Quantum bond vibrations in a C₁₇H₁₃⁻ skeleton with three six-membered rings

In a Su–Schrieffer–Heeger model without Coulomb terms, 18 π electrons in all, each of spin ½, move on 17 carbon atoms, bonded along 1–2–3–4–5–6–7–8–9–10–11–12–13–14–15–16–17–12, 2–7, 6–11. The one-electron matrix h has −t on each of the 19 bonds, and each t is the coordinate of its own untruncated oscillator, with the potential (t − 1)²/κ and the quantum ω. In units of an unstrained bond's hopping, κ = 0.5 and ω = 0.1. Enclose the ground energy E, counted from the free oscillators' zero-point energy.

Bounds are rounded outwards (lower ones down, upper ones up), and both terms of a bond's energy are rounded so as to lower it. The tables' gaps come from the printed numbers.

At t = 1, det(x + h) = x(x − 1)²(x + 1)²(x¹² − 17x¹⁰ + 110x⁸ − 342x⁶ + 528x⁴ − 369x² + 83). The occupied Hückel levels are −2.438, −2.091, −1.695, −1.452, −1.137, −1.000, −1.000, −0.638, 0, which before rounding give −22.904. A Lewis structure that doubles 2–3, 4–5, 6–11, 7–8, 9–10, 12–17, 13–14, 15–16, at t = 1.5, gives E ≤ −8·2.5 = −20.

At any geometry the electrons' energy is at least −tr|X| + μ, with X = h − μ, and tr|X| ≤ tr(A + XA⁻¹X)/2 for every matrix A > 0. That is quadratic in the t's, so H lies above a set of softened harmonic oscillators. For μ = 0 and a diagonal A, each atom adds −A/2. A bond gains −ct², with c the mean of 1/A on its two atoms, and its ground energy is −c/(1 − κc) + (ω/2)(√(1 − κc) − 1).
A = 2, as in McClelland's bound, gives E ≥ −17·1 − 19(0.6667 + 0.0067) = −29.7946. Better, take A = 1.4 on the one atom with one bond, 1.9 on the eleven atoms with two bonds and 2.3 on the five atoms with three bonds:
one bond of type 1–3: c = 185/322, 1 − κc = 459/644, energy −0.8062 − 0.0078
eight bonds of type 2–2: c = 10/19, 1 − κc = 14/19, energy −0.7143 − 0.0071
six bonds of type 2–3: c = 210/437, 1 − κc = 332/437, energy −0.6326 − 0.0065
four bonds of type 3–3: c = 10/23, 1 − κc = 18/23, energy −0.5556 − 0.0058
So E ≥ −(1·1.4 + 11·1.9 + 5·2.3)/2 − 1·0.814 − 8·0.7214 − 6·0.6391 − 4·0.5614 = −29.5654.

From above, relaxing the bonds to t = 1 + κp, with p the bond order, moves the levels to −3.12, −2.73, −2.23, −1.89, −1.49, −1.34, −1.31, −0.88, 0, at an elastic cost of 3.537. From the unrounded levels, that determinant gives E ≤ −26.432, and mixing in states with one phonon and one electron–hole pair gives E ≤ −26.481 (20 ms). The unrounded levels' HOMO–LUMO gap goes from 0.638 to 0.880. The tables give upper minus lower bound relative to the upper bound's gain over Hückel, here 3.577. The choice A = |X|, with μ at the Fermi level, makes the inequality exact at one geometry. At the relaxed one its diagonal is 1.16, 2.11, 1.65, 1.79, 1.66, 2.04, 2.00, 1.71, 1.77, 1.72, 1.98, 2.04, 1.72, 1.78, 1.75, 1.78, 1.72. The first two rows are worked above, and each later bound is a separate certificate with a full matrix A.
A | E ≥ | gap
a number | −29.7946 | 93%
by number of bonds | −29.5654 | 86%
|X| with every t ≈ 1.30 | −26.690 | 5.8%
|X| at the relaxed geometry | −26.641 | 4.5%
optimized (50 ms) | −26.636 | 4.3%

At the relaxed geometry the comparison potential touches the true one and is convex, so for classical nuclei that geometry is the global minimum (to 10⁻⁶ in energy). The optimized A leaves frequencies of 0.61 to 0.88 times ω. Against the determinant it loses 0.204, 1.8% of that in the potential's minimum and 98.2% in zero-point energy, while the phonon admixture gains 0.049. Uncertified:
bonds | Hückel p | relaxed t | mean t in the lower bound
1–2 | 0.69 | 1.36 | 1.36
2–3 | 0.53 | 1.25 | 1.25
2–7 | 0.43 | 1.20 | 1.20
3–4, 13–14, 16–17 | 0.68 | 1.34 | 1.34
4–5 | 0.66 | 1.33 | 1.32
5–6 | 0.56 | 1.28 | 1.28
6–7 | 0.53 | 1.27 | 1.27
6–11 | 0.51 | 1.26 | 1.25
7–8, 12–13, 12–17 | 0.61 | 1.31 | 1.30
8–9 | 0.67 | 1.34 | 1.34
9–10 | 0.64 | 1.32 | 1.32
10–11 | 0.65 | 1.33 | 1.33
11–12 | 0.39 | 1.18 | 1.18
14–15, 15–16 | 0.66 | 1.33 | 1.33

one change | range of relaxed t | E ≥, relaxed A | E ≥, optimized A | E ≤ | gap
ω = 0.03 | as above | −26.496 | −26.495 | −26.447 | 1.4%
ω = 0.3 | as above | −27.057 | −27.021 | −26.564 | 12%
ω = 0.5 | as above | −27.473 | −27.388 | −26.634 | 20%
ω = 1 | as above | −28.513 | −28.249 | −26.773 | 38%
κ = 0.1 | 1.04 to 1.07 | −23.656 | −23.655 | −23.620 | 4.9%
κ = 0.2 | 1.08 to 1.14 | −24.404 | −24.403 | −24.336 | 4.7%
κ = 0.3 | 1.11 to 1.21 | −25.151 | −25.149 | −25.051 | 4.6%
κ = 1.2 | 1.39 to 1.93 | unstable | −31.821 | −31.487 | 3.9%
κ = 1.5 | 1.46 to 2.19 | unstable | −34.050 | −33.636 | 3.9%